Weighted clusters for the spin-1 XXZ model on the checkerboard lattice, J = (1, 0.3), Δ = 3

Spins 1 sit on the infinite checkerboard lattice (a square lattice with both diagonals in every other square). Its 2D cell has two sites (A1, A2), and A2(1,0) is A2 shifted by (1,0) cells. Each cell's six bonds form two symmetry classes:
class 1, J₁ = 1: A1–A2, A1–A2(1,0), A1–A2(0,1), A1–A2(1,1) (making a connected net)
class 2, J₂ = 0.3: A1–A1(0,1), A2–A2(1,0) (making chains)
H = Σ J (SˣᵢSˣⱼ + SʸᵢSʸⱼ + Δ SᶻᵢSᶻⱼ) counts each bond once, with Δ = 3 and ħ = 1. Bound the ground-state energy per site, e.

Bounds are rounded outwards (lower ones down, upper ones up), and the levels in the term-by-term sum down; a tiny safety margin can shift even round values. Gaps and percentages come from the printed numbers.

Let t₁, t₂ be the means of ⟨SˣSˣ + SʸSʸ⟩ over each class and z₁, z₂ those of ⟨SᶻSᶻ⟩ over each class. Then e = 2t₁ + 0.3 t₂ + 6z₁ + 0.9 z₂. One bond splits by its total Sᶻ, with levels −1.5 ± √4.25, −3, −1, 1, 3 in class 1; −0.45 ± √0.3825, −0.9, −0.3, 0.3, 0.9 in class 2. Term by term, e ≥ −2 × 3.5616 − 1.0685 = −8.1917.

Any state bounds e from above. These repeat a unit along the given cell vectors, perhaps with commuting or disjoint gates on top, so that interval arithmetic can evaluate them on the infinite lattice.
optimized unit | repeated by | e ≤
two unentangled spins | (1,0) (0,1) | −5.1 + 10⁻⁶
two spins with 6 commuting gates exp(−iθSᶻSᶻ), one a bond, in local axes | (1,0) (0,1) | −5.2097
two 9-site clusters | (3,0) (0,3) | −5.1755
one 10-site cluster joined by two 3-site and two 2-site gates | (2,−3) (1,1) | −5.2040

For Anderson's cluster bound, spread one cell's total couplings, 4 for t₁, 0.6 for t₂, 12 for z₁ and 1.8 for z₂, over the matching terms in a cluster, to make an operator W. Averaged over its symmetry copies, ⟨W⟩ = 2e in the ground state, so e ≥ λ/2 for its lowest eigenvalue λ. The weights can be tuned, and other terms added with weights that cancel over equivalent places, since neither changes that average. These are five of 26 clusters tried with tuned weights, each the best trade-off of bound and simplicity in its size range, except III, picked as a weaker contrast:
I, a tetrahedron: A1, A2, A1(0,−1), A2(1,0)
II, A1 with four of its six neighbours: A1, A2, A2(1,0), A2(0,1), A2(1,1)
III, a class-2 bond with four of its eight neighbours: A1, A1(0,1), A2(0,1), A2(1,1), A1(0,−1), A1(0,2)
IV, A1 with its six neighbours: A1, A1(0,1), A1(0,−1), A2, A2(1,0), A2(0,1), A2(1,1)
V, A1 with its six neighbours and two further sites: A1, A1(0,1), A1(0,−1), A1(0,2), A1(0,−2), A2, A2(1,0), A2(0,1), A2(1,1)

The table has certified lower bounds on e, with the number of free weights in brackets. The gap is from a row's best bound to the best trial state's energy, relative to that energy's magnitude, 5.2097.
cluster | sites | bonds by class | equal weights | tuned weights | added one- and two-site terms | added three-site terms | gap | seconds
I | 4 | 4+2 | −5.3962 | none free | none free | none free | 3.6% | 0.1
II | 5 | 4+2 | −5.2763 | none free | −5.2202 (1) | none free | 0.20% | 0.5
III | 6 | 4+4 | −6.2382 | −5.3011 (4) | −5.3007 (8) | −5.2977 (15) | 1.7% | 1
IV | 7 | 8+4 | −5.3123 | −5.2141 (4) | −5.2137 (8) | −5.2134 (20) | 0.071% | 4
V | 9 | 8+6 | −5.8950 | −5.2141 (6) | −5.2135 (18) | not run | 0.073% | 30
On IV, tuned weights close 96% of the gap from −5.3123, added one- and two-site terms 0.39% and added three-site terms 0.29%. The 5 sites of II beat the 6 of III by 0.0775.

Number the sites of IV from 1 to 7. Each row's terms share its weight evenly.
for | terms | equal weight | mean in a ground state of that W | tuned weight
t₁ | 1–4, 1–5, 1–6, 1–7 | 2 | −0.163 | 3.697
t₁ | 2–6, 2–7, 3–4, 3–5 | 2 | −0.273 | 0.303
t₂ | 1–2, 1–3 | 0.3 | 0.043 | 0.346
t₂ | 4–5, 6–7 | 0.3 | 0.050 | 0.254
z₁ | 1–4, 1–5, 1–6, 1–7 | 6 | −0.956 | 15.888
z₁ | 2–6, 2–7, 3–4, 3–5 | 6 | −0.957 | −3.888
z₂ | 1–2, 1–3 | 0.9 | 0.938 | −3.945
z₂ | 4–5, 6–7 | 0.9 | 0.951 | 5.745
Equal weights let t₁ be −0.273 on 2–6 but −0.163 on the equivalent 1–4. Tuning gives these two terms the weights 0.076 and 0.92, and both means become −0.117 in a mixture of the tuned W's lowest states. For total Sᶻ = 3, 4, 5, 6, 7, W's lowest levels are −10.4153, −10.4178, −10.4292, 1.3449, 13.8000, and no other sector goes below the least of them. With these rounded weights, interval Cholesky factorization proves W ≥ −10.4293, so e ≥ −5.2147. The table's −5.2141 comes from a separate certificate, with the weights tuned to seven decimals.

The best lower bound is the table's entry for IV with added three-site terms, whose certificate isn't printed. So −5.2134 ≤ e ≤ −5.2097, which is 0.1097 to 0.1134 below the unentangled state's −5.1. Diagonalizing 10 sites with periods (2,−1) (1,2) gives an uncertified −5.2124.
uncertified mean | optimum of cluster IV | best trial state | difference × coefficient in e
t₁ | −0.1147 | −0.1084 | 0.0126
t₂ | 0.0098 | 0.0117 | 0.0006
z₁ | −0.9772 | −0.9792 | −0.0120
z₂ | 0.9739 | 0.9763 | 0.0022
The last column adds up to 0.0034, which differs from cluster IV's gap of 0.0037 owing to rounding.

Retuning cluster IV, without added terms, at other values of Δ gives these bounds, beside its uncertified means:
Δ | e ≥ | t₁ | t₂ | z₁ | z₂
0 | −1.8823 | −1.09 | 0.98 | −0.12 | −0.01
1 | −2.2001 | −0.83 | 0.67 | −0.42 | 0.33
2 | −3.5756 | −0.20 | 0.06 | −0.94 | 0.93
4 | −6.8855 | −0.09 | 0.003 | −0.99 | 0.99
5 | −8.5685 | −0.07 | 0.002 | −0.99 | 0.99
7 | −11.9491 | −0.05 | 0.001 | −1.00 | 1.00
Used as a trial state at another Δ, the original ground state has energy e + (2z₁ + 0.3 z₂)(Δ − 3), which can't be below that row's bound. Since e ≤ −5.2097, Δ = 4 gives 2z₁ + 0.3 z₂ ≥ (−6.8855 + 5.2097)/1 ≥ −1.676 and Δ = 2 gives 2z₁ + 0.3 z₂ ≤ (−3.5756 + 5.2097)/(−1) ≤ −1.634.